Six quantum particles joined as a network of 9 bonds: bounds from springs

Six distinguishable particles of mass 1 move in the three-dimensional continuum at zero total momentum. They are bonded along 12, 13, 14, 23, 24, 26, 34, 35, 36, and H = Σpᵢ²/2mᵢ + Σ_bonds v(r), with ħ = 1. Bound the ground-state energy E for v = ln r and v = r.

Bounds are rounded outwards (lower ones down, upper ones up), and the constants in their formulas in the safe direction; error margins can move even an exact value by one in its last digit. Percentages come from the printed numbers.

If the kinetic energy is at least Σap², with each p conjugate to its bond, then E is at least the sum of the lowest levels e(a) of ap² + v. The naive split divides each particle's 1/2m equally among its bonds. Any springs kr²/2 on the bonds give a split that wastes nothing: if their ground state has ⟨r²⟩ = (3/2)D on a bond, then a = kD²/2 and p = Σₗ⟨rₗ·r⟩pₗ/⟨r²⟩ (optimized Hall–Post). In the tables D, a and e are rounded down in turn, and sums count each bond of a row. For k = 1 the normal modes' z = ω² solve (z − 1)(z − 2)(z − 4)(z − 5)(z − 6) = 0, and are 1, 2, 4, 5, 6, so Σω = ΣD ≈ 9.100.
bonds | naive a | D | a
12, 24 | 1/6 + 1/8 = 7/24 | 0.96413 | 0.46477
13, 34 | 1/6 + 1/10 = 4/15 | 0.94501 | 0.44652
14 | 1/6 + 1/6 = 1/3 | 0.99999 | 0.49999
23 | 1/8 + 1/10 = 9/40 | 0.87530 | 0.38307
26 | 1/8 + 1/4 = 3/8 | 1.06768 | 0.56997
35 | 1/10 + 1/2 = 3/5 | 1.28989 | 0.83190
36 | 1/10 + 1/4 = 7/20 | 1.04857 | 0.54974

For v = ln r, scaling gives e(a) ≥ 1.04433 + (ln a)/2. The best springs obey k ∝ 1/D, solved by iteration (0.04 s) and rounded.
bond | naive e | e at k = 1 | tuned k | D | a | e
12 (×2) | 0.4282 | 0.6612 | 0.91 | 1.01258 | 0.46651 | 0.6630
13 (×2) | 0.3834 | 0.6411 | 0.92 | 0.99617 | 0.45648 | 0.6522
14 | 0.4950 | 0.6977 | 0.87 | 1.05851 | 0.48739 | 0.6849
23 | 0.2985 | 0.5645 | 1 | 0.91831 | 0.42164 | 0.6125
26 | 0.5539 | 0.7632 | 0.77 | 1.19123 | 0.54632 | 0.7420
35 | 0.7889 | 0.9523 | 0.53 | 1.73582 | 0.79846 | 0.9317
36 | 0.5194 | 0.7451 | 0.78 | 1.17350 | 0.53706 | 0.7335
Summing over bonds gives E ≥ 4.2789 (naive), 6.3274 (k = 1) and 6.3350 (tuned k). Parabolas α + 0.527 kr²/2 that touch v lie above it, so envelope theory gives Σα + (3/2)Σω ≤ −0.7978 + 12.4016 × √0.527, and E ≤ 8.2052. A Gaussian with variances sD has ⟨H⟩ ≤ 3.1004/s + 4.5 ln s + 3.7212, so E ≤ 6.5448 at s = 0.689. Write it as exp(−ρ²/4s). Any function of this hyperradius ρ sees at most −0.82678∇² + 9 ln ρ − 8.1583 in 15 dimensions, the operator that reproduces those terms, so E ≤ 6.4955. A sum of 50 Gaussians reaches 6.4217 (13 s).
Thus 6.3350 ≤ E ≤ 6.4217. Relative to ⟨T⟩ = 4.5, the three splits fall short by 48%, 2.1% and 1.9%, and the envelope misses by 40%. Tuning the springs closes 8% of the gap left at k = 1.

For v = r, scaling gives e(a) ≥ 2.3381 a^(1/3). The best springs obey k ∝ 1/√D, solved by iteration (0.04 s) and rounded.
bond | naive e | e at k = 1 | tuned k | D | a | e
12 (×2) | 1.550 | 1.81110 | 0.95 | 0.98910 | 0.46470 | 1.81100
13 (×2) | 1.504 | 1.78707 | 0.96 | 0.96950 | 0.45116 | 1.79324
14 | 1.621 | 1.85573 | 0.93 | 1.03005 | 0.49336 | 1.84749
23 | 1.422 | 1.69807 | 1 | 0.89529 | 0.40077 | 1.72383
26 | 1.686 | 1.93856 | 0.89 | 1.12085 | 0.55905 | 1.92610
35 | 1.972 | 2.19897 | 0.79 | 1.44081 | 0.81999 | 2.18842
36 | 1.647 | 1.91535 | 0.9 | 1.10067 | 0.54516 | 1.91001
Summing over bonds gives E ≥ 14.456 (naive), 16.80302 (k = 1) and 16.80433 (tuned k). Parabolas α + 0.823 kr²/2 that touch v lie above it, so envelope theory gives Σα + (3/2)Σω ≤ 5.933 + 13.081 × √0.823, and E ≤ 17.800. A Gaussian with variances sD has ⟨H⟩ ≤ 3.27015/s + 14.7252 √s, so E ≤ 16.853 at s = 0.582. Functions of its hyperradius see at most −0.872040∇² + 3.86589 ρ in 15 dimensions, so E ≤ 16.841. A sum of 50 Gaussians reaches 16.823 (14 s).
Thus 16.80433 ≤ E ≤ 16.823. Relative to the best upper bound, the three splits fall short by 14%, 0.12% and 0.11%, and the envelope misses by 5.8%. Tuning the springs closes 7% of the gap left at k = 1.